Casimir bounds for Fe₄ as a centred triangle

All 4 sites are Fe³⁺ (s = 5/2). H = Σ J Sᵢ·Sⱼ over 6 bonds (model values, cm⁻¹):
J = 20 on 1–2, 1–3, 1–4
J = −1 on 2–3, 2–4, 3–4
Bound E₀, the lowest of its 1296 energies, by splitting H into solvable pieces.

Bounds are rounded outwards (lower ones down, upper ones up). Gaps come from the printed bounds.

If H is a sum of pieces, E₀ is at least the sum of their lowest eigenvalues. S(A) sums the spins on the sites A, so S(A)² = Σ s(s+1) + 2Σ Sᵢ·Sⱼ. Two such spins of sizes a and b, coupled to c (written a ⊗ b → c), have S(A)·S(B) = [c(c+1) − a(a+1) − b(b+1)]/2. Images are under the 6 symmetries generated by (3 4) and (2 3).

Minimizing each bond, E₀ ≥ −3×20×(5/2)×(5/2 + 1) − 3×(5/2)×(5/2) = −543.75. That would need S₁·S(2,3,4) = −3×8.75 = −26.25, below its minimum −21.25.

A star is a site with some of its neighbours. A linear program shares the couplings among stars:
  20 S₁·S(2,3,4) ≥ −20×(5/2)×(15/2 + 1) = −425
  −S₂·S₃ ≥ −(5/2)×(5/2) = −6.25; likewise S₂·S₄ and S₃·S₄
So E₀ ≥ −425 − 3×6.25 = −443.75.

Any state's mean energy bounds E₀ from above. A collinear state with 2, 3, 4 down satisfies every bond and gives −3×125 − 3×6.25 = −393.75. In a coupled state Sᵢ acts as gᵢS(A) (projection theorem), with g = 1 at first. Joining A to B adds the energy K times the product S(A)·S(B), where K = Σ J gᵢgⱼ over the bonds between them:
  Align S(2,3,4) to 15/2: g = 1/3, inner bonds −3×1×6.25 = −18.75.
  S₁ with S(2,3,4), 5/2 ⊗ 15/2 → 5: product (30 − 8.75 − 63.75)/2 = −21.25, K = 3×20×(1/3) = 20, energy −425.
So E₀ ≤ −18.75 − 425 = −443.75, with S = 5.

method | certified E₀ | relative gap to −443.75
6 bonds | ≥ −543.75 | 23%
+ 16 stars | ≥ −443.75 | 0
SDP, ⟨O†O⟩ ≥ 0 for O linear in the spins (2 moments, <0.1 s) | ≥ −551.26 | 24%
SDP, O quadratic (8 moments, <0.1 s) | ≥ −443.751 | <0.001%
collinear | ≤ −393.75 | 11%
coupled | ≤ −443.75 | 0

The bounds meet: E₀ = −443.75 cm⁻¹ exactly, and the coupled state minimizes every piece of the last split at once.